Density-matrix conditions for an 11-site piece of the triangular lattice in the Hubbard model

The sites, with one orbital each, lie on a triangular grid:

       1
 2   3   4       5
   6       7   8   9
        10  11

The 15 nearest-neighbour bonds are 2–3–4, 7–8–9, 10–11, 1–3, 1–4, 2–6, 3–6, 4–7, 5–8, 5–9, 7–10, 7–11 and 8–11. The Hamiltonian is H = −t Σ hᵢⱼ + U Σ nᵢ↑nᵢ↓, where hᵢⱼ = Σσ (c†ᵢσ cⱼσ + h.c.) hops along a bond. Here t = −1 and U = 2, so energies are in units of |t|.

We bound E₀, the lowest energy of this finite lattice model with 12 electrons and any spin, by minimizing ⟨H⟩ under conditions that every two-electron density matrix obeys. The dual solutions are verified in interval arithmetic.

Bounds are rounded outwards (lower ones down, upper ones up). Gaps, gains and their percentages come from the printed numbers.

The one-electron levels are −2.047, −1.607, −1.386, −1 (twice), −0.600, −0.435, 1, 1.562, 2.510 and 3.002, so 12 free electrons close a shell below a gap of 0.165. The best determinant found, which breaks spin symmetry with |n↑ − n↓| up to 0.70, gives E₀ ≤ −8.879 and a Lanczos vector of spin 0 over 213,444 determinants gives E₀ ≤ −9.440, a correlation energy of 0.561.

Averaged over spin rotations and the four permutations of the sites that preserve H, the one- and two-electron density matrices have 2023 distinct entries, which fix ⟨H⟩ and are tied by ⟨Σnᵢ⟩ = 12 and ⟨c†c(Σnᵢ − 12)⟩ = 0. Condition D asks for ⟨A†A⟩ ≥ 0 for every combination A of products cc, which gives blocks of 66 singlet and 55 triplet pairs. Alone, it lets all 66 electron pairs take the ground state of two electrons with the one-body terms divided by 11. That energy is at least −0.3299 for a singlet and −0.3323 for a triplet, so E₀ ≥ 66×(−0.3323) = −21.9318. This puts 6.00 electrons in one orbital.

Q does the same for c†c†, and G for c†c less a constant, with 121 charge and 121 spin operators. T1 and T2 ask for ⟨A†A + AA†⟩ ≥ 0 with A made of ccc or of c†cc, in which three-electron terms cancel. Here their terms lie on at most two sites or on one of the 20 connected triples. Symmetry splits the blocks further.

conditions | largest block | seconds | E₀ ≥ | gap/correlation energy
DQ | 47 | 3.6 | −10.996 | 277%
DG | 83 | 5.6 | −9.787 | 62%
DQG | 83 | 6.9 | −9.711 | 48%
DQG + T1 | 104 | 8.5 | −9.646 | 37%
DQG + T2 terms within a bond | 83 | 7.1 | −9.708 | 48%
DQG + T2 terms on any two sites | 231 | 12 | −9.664 | 40%
DQG + T1 + T2 | 321 | 23 | −9.544 | 19%

The optima found violate the missing conditions by these lowest eigenvalues, for A with a unit vector of coefficients over distinct products of spin orbitals.

optimum | Q (singlet, triplet) | G (charge, spin) | T1 (spin ½, 3/2) | T2 (spin ½, 3/2)
D | −5.0, −2.0 | −30, −8.0 | −4.6, −1.8 | −24, −6.1
DQ | imposed | −0.26, −0.29 | −0.074, −0.031 | −0.37, −0.31
DG | −0.12, −0.013 | imposed | −0.073, −0.0076 | −0.093, −0.015
DQG | imposed | imposed | −0.012, −0.010 | −0.019, −0.015
DQG + T1 | imposed | imposed | imposed | −0.011, −0.011

A most violated T2 operator at the DQG optimum has 0.3%, 78.5% and 21.2% of its weight on one, two and three sites. Of the 0.167 that T1 and T2 gain together, T1 alone brings 39% and T2 within bonds 2%. Taking one block out of DQG lowers its unrounded bound by 0.232 for G's spin block, 0.066 for Q's singlets, 0.059 for D's singlets, 0.032 for G's charge block, 0.004 for D's triplets and 0.002 for Q's triplets. Some of the uncertified optimal moments compare with the symmetry-averaged trial state's as follows.

moment | DQ | DQG | all five | trial state
⟨n₁⟩ | 1.036 | 1.008 | 1.009 | 1.000
⟨n₂⟩ | 1.151 | 1.157 | 1.162 | 1.166
⟨n₃⟩ | 1.165 | 1.179 | 1.188 | 1.192
⟨n₄⟩ | 1.020 | 0.999 | 0.998 | 0.998
⟨n₅⟩ | 1.128 | 1.158 | 1.157 | 1.164
⟨n₁↑n₁↓⟩ | 0.105 | 0.155 | 0.167 | 0.174
⟨n₂↑n₂↓⟩ | 0.187 | 0.256 | 0.267 | 0.272
⟨n₃↑n₃↓⟩ | 0.203 | 0.279 | 0.308 | 0.319
⟨n₄↑n₄↓⟩ | 0.104 | 0.168 | 0.187 | 0.197
⟨n₅↑n₅↓⟩ | 0.165 | 0.251 | 0.261 | 0.270
⟨h₁₃⟩ | −1.129 | −1.085 | −1.110 | −1.141
⟨h₁₄⟩ | −0.991 | −0.986 | −0.979 | −0.977
⟨h₂₃⟩ | −0.823 | −0.871 | −0.875 | −0.870
⟨h₂₆⟩ | −1.556 | −1.509 | −1.531 | −1.559
⟨h₃₄⟩ | −0.783 | −0.817 | −0.827 | −0.821
⟨S₁·S₃⟩ | −0.455 | −0.189 | −0.181 | −0.177
⟨S₁·S₄⟩ | −0.318 | −0.138 | −0.123 | −0.114
⟨S₂·S₃⟩ | −0.180 | −0.105 | −0.089 | −0.082
⟨S₂·S₆⟩ | −0.773 | −0.352 | −0.350 | −0.356
natural occupation 5 | 1.856 | 1.904 | 1.914 | 1.942
natural occupation 6 | 1.382 | 1.283 | 1.352 | 1.430
natural occupation 7 | 0.781 | 0.832 | 0.732 | 0.589
natural occupation 8 | 0.067 | 0.077 | 0.074 | 0.070

As the electron number N varies, the first three rungs give these lower bounds.

N | best determinant | trial spin | E₀ ≤ | DQ | DG | DQG | last gap/correlation energy
8 | −9.638 | 0 | −10.048 | −10.860 | −10.217 | −10.167 | 29%
9 | −9.695 | 1/2 | −10.140 | −11.353 | −10.520 | −10.402 | 59%
10 | −9.455 | 0 | −10.041 | −11.557 | −10.518 | −10.357 | 54%
11 | −9.193 | 1/2 | −9.831 | −11.460 | −10.274 | −10.135 | 48%
12 | −8.879 | 0 | −9.440 | −10.996 | −9.787 | −9.711 | 48%
13 | −8.177 | 1/2 | −8.720 | −10.131 | −9.029 | −8.925 | 38%
14 | −7.216 | 0 | −7.728 | −8.788 | −7.921 | −7.784 | 11%